Replacing the long-range repulsion in a nine-dot piece of the triangular lattice by a short-range lower bound

The dots, with one orbital each, lie on a triangular grid:

   1   2   3
 4   5       6
   7   8   9

The 13 nearest-neighbour bonds are 1–2–3, 4–5, 7–8–9, 1–4, 1–5, 2–5, 3–6, 4–7, 5–7, 5–8 and 6–9. The Hamiltonian is H = −t Σ hᵢⱼ + U Σ nᵢ↑nᵢ↓ + Σ Vᵢⱼnᵢnⱼ, where hᵢⱼ = Σσ (c†ᵢσ cⱼσ + h.c.) hops along a bond. Here t = 1 and U = 6, so energies are in units of t. The last sum has each pair of dots once. At r spacings apart, Vᵢⱼ is 1.6/r rounded to 0.01.

E₀ is the lowest energy of this finite extended Hubbard model with four electrons. How much of the repulsion can a short-range model keep, while staying below it as an operator?

Bounds are rounded outwards (lower ones down, upper ones up), and the uniform repulsion W is rounded down. Errors come from the printed numbers.

Up to one-body terms the repulsion is ½Σᵢⱼ Vᵢⱼnᵢnⱼ, with Vᵢᵢ = U. Its rows for inequivalent dots are:
dot 1: 6.00, 1.60, 0.80, 1.60, 1.60, 0.60, 0.92, 0.80, 0.60
dot 2: 1.60, 6.00, 1.60, 0.92, 1.60, 0.92, 0.80, 0.92, 0.80
dot 3: 0.80, 1.60, 6.00, 0.60, 0.92, 1.60, 0.60, 0.80, 0.92
dot 4: 1.60, 0.92, 0.60, 6.00, 1.60, 0.53, 1.60, 0.92, 0.60
dot 5: 1.60, 1.60, 0.92, 1.60, 6.00, 0.80, 1.60, 1.60, 0.92
dot 6: 0.60, 0.92, 1.60, 0.53, 0.80, 6.00, 0.60, 0.92, 1.60

Put xᵢ = nᵢ − ρᵢ, with ρ = (0.43, 0.39, 0.5, 0.45, 0.46, 0.45, 0.43, 0.39, 0.5) rounded from the symmetry-averaged density of H's numerical ground state, so that Σxᵢ = 0; all eigenvalues below are on such neutral vectors. If V − W is positive semidefinite on them, dropping ½x·(V − W)x can only lower the energy. This is Onsager's argument, and it leaves the repulsion W and a one-body potential. The simpler model's ground state, tried in the full H, also gives an upper bound. A uniform on-site W can be as large as V's least eigenvalue, 3.778, whose charge pattern is (0.20, −0.42, 0.34, −0.32, 0.38, −0.31, 0.20, −0.42, 0.34). With W = 3.77, the dropped term's mean in H's numerical ground state is spread over V's eigenvectors as follows.

eigenvalue v | ⟨x²⟩ along it | ½(v − 3.77)⟨x²⟩
3.778 | 0.4452 | 0.002
4.044 | 0.3755 | 0.051
4.047 | 0.4043 | 0.056
4.171 | 0.3804 | 0.076
4.880 | 0.2667 | 0.148
4.975 | 0.2846 | 0.171
6.316 | 0.1629 | 0.207
7.165 | 0.1043 | 0.177

A small semidefinite program then chooses, for each of two ranges, a W that is positive semidefinite on neutral vectors and makes that mean nearly least, and V − W ⪰ 0 is checked exactly after rounding. The table has one entry of each symmetry class where some W isn't 0.

dot or pair | V | W on-site | W up to one bond
1 | 6.00 | 4.21 | 4.89
2 | 6.00 | 3.41 | 4.86
3 | 6.00 | 4.15 | 4.86
4 | 6.00 | 3.57 | 4.90
5 | 6.00 | 4.00 | 4.48
6 | 6.00 | 3.52 | 4.89
1–2 | 1.60 | 0 | 0.60
1–4 | 1.60 | 0 | 0.58
1–5 | 1.60 | 0 | 0.34
2–3 | 1.60 | 0 | 0.58
2–5 | 1.60 | 0 | 0.48
3–6 | 1.60 | 0 | 0.57
4–5 | 1.60 | 0 | 0.34

Each interacting model's energy is certified by Cholesky factorization in every spin sector, in about 0.1 s. The best determinant found, with Sᶻ = 1, gives −2.194, which is 0.412 above the last row's upper bound. Errors are measured from that bound, as shares of this correlation energy.

W | largest eigenvalue of V − W | dropped term's mean in H's state | Σ⟨nᵢ↑nᵢ↓⟩ in the simpler model | E₀ ≥ | E₀ ≤ | lower bound's error
none (Hartree) | 7.17 | 5.458 | 0.52 | −8.806 | −1.327 | 1505%
uniform on-site | 3.40 | 0.888 | 0.17 | −3.557 | −2.480 | 231%
on-site | 3.32 | 0.787 | 0.17 | −3.454 | −2.476 | 206%
up to one bond | 1.38 | 0.163 | 0.11 | −2.774 | −2.602 | 41%
all of V | 0.00 | 0.000 | 0.11 | −2.607 | −2.606 | –

Cutting V off in the fluctuations x, while keeping the one-body potential, isn't safe. Taking U alone or U and the bonds' Vᵢⱼ as W leaves least eigenvalues of −2.22 and −2.00 in V − W, and gives energies of about −0.854 and −2.552, both above E₀. The uniform model's lowest state is a singlet, while the full model's is a triplet.